The order of the low levels of two electrons on charges 3/2, 3/2, 3/2, 3/2 and 1/2 (trigonal bipyramid, R = 1.5 bohr)

Two electrons move in the continuum around fixed point charges: X(1) and X(2) are the poles of a trigonal bipyramid with every edge R, and X(3), X(4) and X(5) go round its equator, where R = 1.5. In atomic units Ĥ = h₁ + h₂ + 1/r₁₂, with h = −∇²/2 − (3/2)/r_X(1) − (3/2)/r_X(2) − (3/2)/r_X(3) − (3/2)/r_X(4) − (1/2)/r_X(5). Energies omit the Coulomb energy among the centres, 4·(3/4)/1.5 + 5·(9/4)/1.5 + (9/4)/2.449 ≈ 10.419. The point group is C2v, with X(1) at (0, 1.22, 0.13), X(3) at (0.75, 0, −0.30) and X(5) at (0, 0, 1.00) and the others placed by symmetry. Levels are numbered 1¹A₁, 2¹A₁, … in each sector. How much of their order can be proved?

Bounds are rounded outwards (lower ones down, upper ones up). Gaps come from the printed numbers.

The states of h below −0.98 are counted by the eigenvalues above 1 of its Birman–Schwinger kernel. Expanding that in 1425 Sturmians, with a bound on the rest, shows that eigenvalue number 30 is at most 0.979, so there are only 29: 12×a₁ + 7×b₂ + 7×b₁ + 3×a₂. Gaussian orbitals |i⟩ approximate those, and 3×b₂ + 3×a₁ + a₂ + 2×b₁ more allow for correlation. Bounds on their residuals prove h ≥ Σ eᵢ|i⟩⟨i| − 0.98(1 − P), where P projects on all 38. These are the main ones used below, with their radius about the centre of charge, their mean inverse distance from each kind of centre (which shows where they sit) and their e:

orbital | √⟨r²⟩ | ⟨1/r_X(1)⟩ | ⟨1/r_X(3)⟩ | ⟨1/r_X(5)⟩ | e
1a₁ | 1.03 | 0.83 | 1.13 | 0.81 | −4.996
1b₂ | 1.40 | 1.12 | 0.71 | 0.67 | −3.876
1b₁ | 1.26 | 0.64 | 1.24 | 0.65 | −3.692
2a₁ | 1.46 | 0.81 | 0.84 | 0.81 | −3.246
3a₁ | 1.6 | 0.84 | 0.67 | 0.83 | −2.817
4a₁ | 2.2 | 0.52 | 0.59 | 0.54 | −2.287

Without repulsion a configuration has its bare energy, the sum of its e. A state with an electron outside P is only known to lie above −4.996 − 0.98 = −5.976, a ceiling on every bound from these orbitals. Bazley's projection restores part of the repulsion: by Cauchy–Schwarz, 1/r₁₂ is at least the operator that is (Q r₁₂ Q)⁻¹ on a set Q of configurations and 0 elsewhere, so that replacement lowers every level. Here Q holds all 1444 products, and the true Ĥ in the same space gives upper bounds (25 s). Each gap is relative to the level's distance below the one-electron ion at −4.993.

level | leading configuration (uncertified) | its bare energy | lower | upper | gap
1¹A₁ | (1a₁)² 97% | −4.996 − 4.996 = −9.992 | −9.137 | −9.095 | 1.0%
1³B₂ | 1a₁ 1b₂ 99% | −4.996 − 3.876 = −8.872 | −8.291 | −8.275 | 0.49%
1³B₁ | 1a₁ 1b₁ 99% | −4.996 − 3.692 = −8.688 | −8.064 | −8.046 | 0.59%
1¹B₂ | 1a₁ 1b₂ 97% | −4.996 − 3.876 = −8.872 | −8.046 | −7.994 | 1.7%
1¹B₁ | 1a₁ 1b₁ 95% | −4.996 − 3.692 = −8.688 | −7.784 | −7.715 | 2.5%
1³A₁ | 1a₁ 2a₁ 99% | −4.996 − 3.246 = −8.242 | −7.641 | −7.618 | 0.88%
2¹A₁ | 1a₁ 2a₁ 84% | −4.996 − 3.246 = −8.242 | −7.525 | −7.479 | 1.9%
2³A₁ | 1a₁ 3a₁ 98% | −4.996 − 2.817 = −7.813 | −7.239 | −7.208 | 1.4%
3¹A₁ | 1a₁ 3a₁ 67% | −4.996 − 2.817 = −7.813 | −7.223 | −7.183 | 1.8%
1¹A₂ | 1b₂ 1b₁ 88% | −3.876 − 3.692 = −7.568 | −6.973 | −6.953 | 1.0%
1³A₂ | 1b₂ 1b₁ 99% | −3.876 − 3.692 = −7.568 | −6.966 | −6.946 | 1.0%
4¹A₁ | (1b₂)² 59% | −3.876 − 3.876 = −7.752 | −6.949 | −6.862 | 4.7%
3³A₁ | 1a₁ 4a₁ 97% | −4.996 − 2.287 = −7.283 | −6.802 | −6.786 | 0.89%
5¹A₁ | 1a₁ 4a₁ 80% | −4.996 − 2.287 = −7.283 | −6.761 | −6.721 | 2.3%

The same calculation puts every other level at −6.641 or above, so exactly 8·1 + 6·3 = 26 states lie lower, counting each level's spin and spatial degeneracy. The proved order is 1¹A₁ < 1³B₂ < {1³B₁, 1¹B₂} < 1¹B₁ < 1³A₁ < 2¹A₁ < {2³A₁, 3¹A₁} < {1¹A₂, 1³A₂, 4¹A₁} < 3³A₁ < 5¹A₁, with chains of overlapping enclosures in braces. Within braces, 1¹A₂ lies below 4¹A₁. Repulsion puts 1¹A₂ below 4¹A₁, although 1b₂ 1b₁ starts 0.184 above (1b₂)².

Separate Temple–Lehmann bounds with correlated Gaussians narrow 1¹A₁ to [−9.0995966, −9.0995799], 1³B₂ to [−8.2761752, −8.2761618] and 1³B₁ to [−8.0481497, −8.0481255]. That sharpens the order to 1¹A₁ < 1³B₂ < 1³B₁ < 1¹B₂ < 1¹B₁ < 1³A₁ < 2¹A₁ < {2³A₁, 3¹A₁} < {1¹A₂, 1³A₂, 4¹A₁} < 3³A₁ < 5¹A₁. Within braces, 1¹A₂ lies below 4¹A₁.

Where one configuration makes up at least half of both a triplet and a singlet of the same symmetry, the best of these enclosures test Hund's rule. The means are those of the pure configuration in each spin:

configuration | levels | ⟨r₁₂⟩ | ⟨1/r₁₂⟩ | singlet − triplet | lower level
1a₁ 1b₂ | 1³B₂, 1¹B₂ | 1.87, 1.36 | 0.606, 0.946 | [0.2301618, 0.2821752] | triplet
1a₁ 1b₁ | 1³B₁, 1¹B₁ | 1.74, 1.25 | 0.653, 1.07 | [0.2641255, 0.3331497] | triplet
1a₁ 2a₁ | 1³A₁, 2¹A₁ | 1.79, 1.53 | 0.635, 0.876 | [0.093, 0.162] | triplet
1a₁ 3a₁ | 2³A₁, 3¹A₁ | 1.85, 1.73 | 0.617, 0.774 | [−0.015, 0.056] | undecided
1b₂ 1b₁ | 1³A₂, 1¹A₂ | 1.80, 1.77 | 0.632, 0.686 | [−0.027, 0.013] | undecided
1a₁ 4a₁ | 3³A₁, 5¹A₁ | 2.25, 2.19 | 0.517, 0.622 | [0.025, 0.081] | triplet